The ¹K terms of g⁴ with Coulomb repulsion on a sphere: a test of Hund's first rule by pair counting

Four electrons occupy the 18 states of one l = 4 shell, without spin–orbit coupling. With n_λ the number of pairs of orbital angular momentum λ,
H = 100 n₀ + 17 n₁ + 20 n₂ − 7 n₃ − n₄ − 17 n₅ − 6 n₆ − 18 n₇ + 20 n₈,
scaled and rounded from Coulomb repulsion on a sphere's surface, less its monopole part. Bound E, the lowest of the three ¹K terms, and compare it with the term that Hund's rules pick.

Bounds are rounded outwards (lower ones down, upper ones up), and the distance to Hund's term up. Gaps and percentages come from the printed numbers.

Hund's term ⁵N occurs once and contains the determinant with m = 4, 3, 2, 1 up. That has n₃ = 50/99, n₅ ≈ 1.68 and n₇ ≈ 3.81, so, from the unrounded numbers, E(⁵N) ≈ −100.76.

Minimizing ⟨H⟩ over mean n_λ ≥ 0, under conditions that every state obeys, bounds E from below. Of the 6 pairs, spin 0 makes Y = n₁ + n₃ + n₅ + n₇ = S(S + 1)/2 + 3·4·2/8 = 3 triplets. L = 7 fixes X = 2 n₁ + 6 n₂ + 12 n₃ + 20 n₄ + 30 n₅ + 42 n₆ + 56 n₇ + 72 n₈ at 56 + 4·2·20 = 216. So E ≥ −69.0, at n₅ = 3 and n₆ = 3. The squares of the charge and spin multipoles of rank k ≤ 8 can't be negative: G_k = 4 + 2 Σ R_k n_λ ≥ 0 and G′_k = 12 + 2 (Σ_(λ odd) − 3 Σ_(λ even)) R_k n_λ ≥ 0, with the 6j symbol R_k = 9(−1)^λ{4 4 λ; 4 4 k}. With v particles unpaired (the seniority), the quasi-spin Casimir gives n₀ = (4 − v)(16 − v)/36. Only v = 4 occurs here, so n₀ = 0.

Each step imposes the violated condition that raises the bound most. Bounds come from the unrounded minima.
1. G₂ = 4 + (1540 n₀ + 1309 n₁ + 883 n₂ + 334 n₃ − 230 n₄ − 665 n₅ − 791 n₆ − 392 n₇ + 784 n₈)/770 is −92/55 there. Imposing G₂ ≥ 0 gives E ≥ −62.3, at n₄ = 161/99, n₅ ≈ 1.62, n₆ = 136/99 and n₇ ≈ 1.38.
Now all 16 hold. The linear program's multipliers give a certificate, in which no term after the first is negative in this sector. Using Σ n_λ = 6,
H = −8901/143 + (1168/13) n₀ + (3007/143) n₁ + (1981/143) n₂ + (40/13) n₃ + (226/11) n₈ + (105/26) G₂ − (1828/143) (Y − 3) − (107/1144) (X − 216) ≥ −8901/143.

The best ¹K vector in 40 determinants, with n_λ ≈ 0, 0.03, 0.10, 1.02, 0.94, 1.47, 0.92, 0.48, 1.04, gives E ≤ −24.1. Its excess of 38.2 over −62.3 comes from the certificate's terms (multiplier times value in the unrounded state), led by (226/11)·1.04 for n₈ (56%), (105/26)·2.91 for G₂ (31%), (40/13)·1.02 for n₃ (8%) and (1981/143)·0.0966 for n₂ (4%). The linear program (2 ms) leaves a gap of 50% of 76.7, that vector's distance to ⁵N. For O cubic in the fermion operators, O†O + OO† ≥ 0 has no three-body part. These T1 and T2 conditions (0.1 s) raise the bound to −57.4 (gap 43%).
So 43.3 ≤ E − E(⁵N) ≤ 76.7, with the lower bound from the run with T1 and T2, whose own certificate isn't printed. The ¹K terms obey Hund's first rule, as the sum rules already show.

Lower and upper bounds on the lowest term of each of these types, measured from ⁵N:
term | how many | linear program | + T1, T2 | at most
¹F | 2 | 42.5 | 49.1 | 60.2
¹G | 6 | 41.8 | 48.0 | 63.1
¹H | 3 | 40.8 | 46.7 | 59.6
¹I | 6 | 39.7 | 45.1 | 56.1
¹K | 3 | 38.4 | 43.3 | 76.7
¹L | 5 | 36.9 | 41.2 | 48.2
¹M | 2 | 35.2 | 38.8 | 60.6
¹N | 3 | 33.4 | 38.5 | 60.3
¹O | 1 | 35.0 | 44.2 | 71.2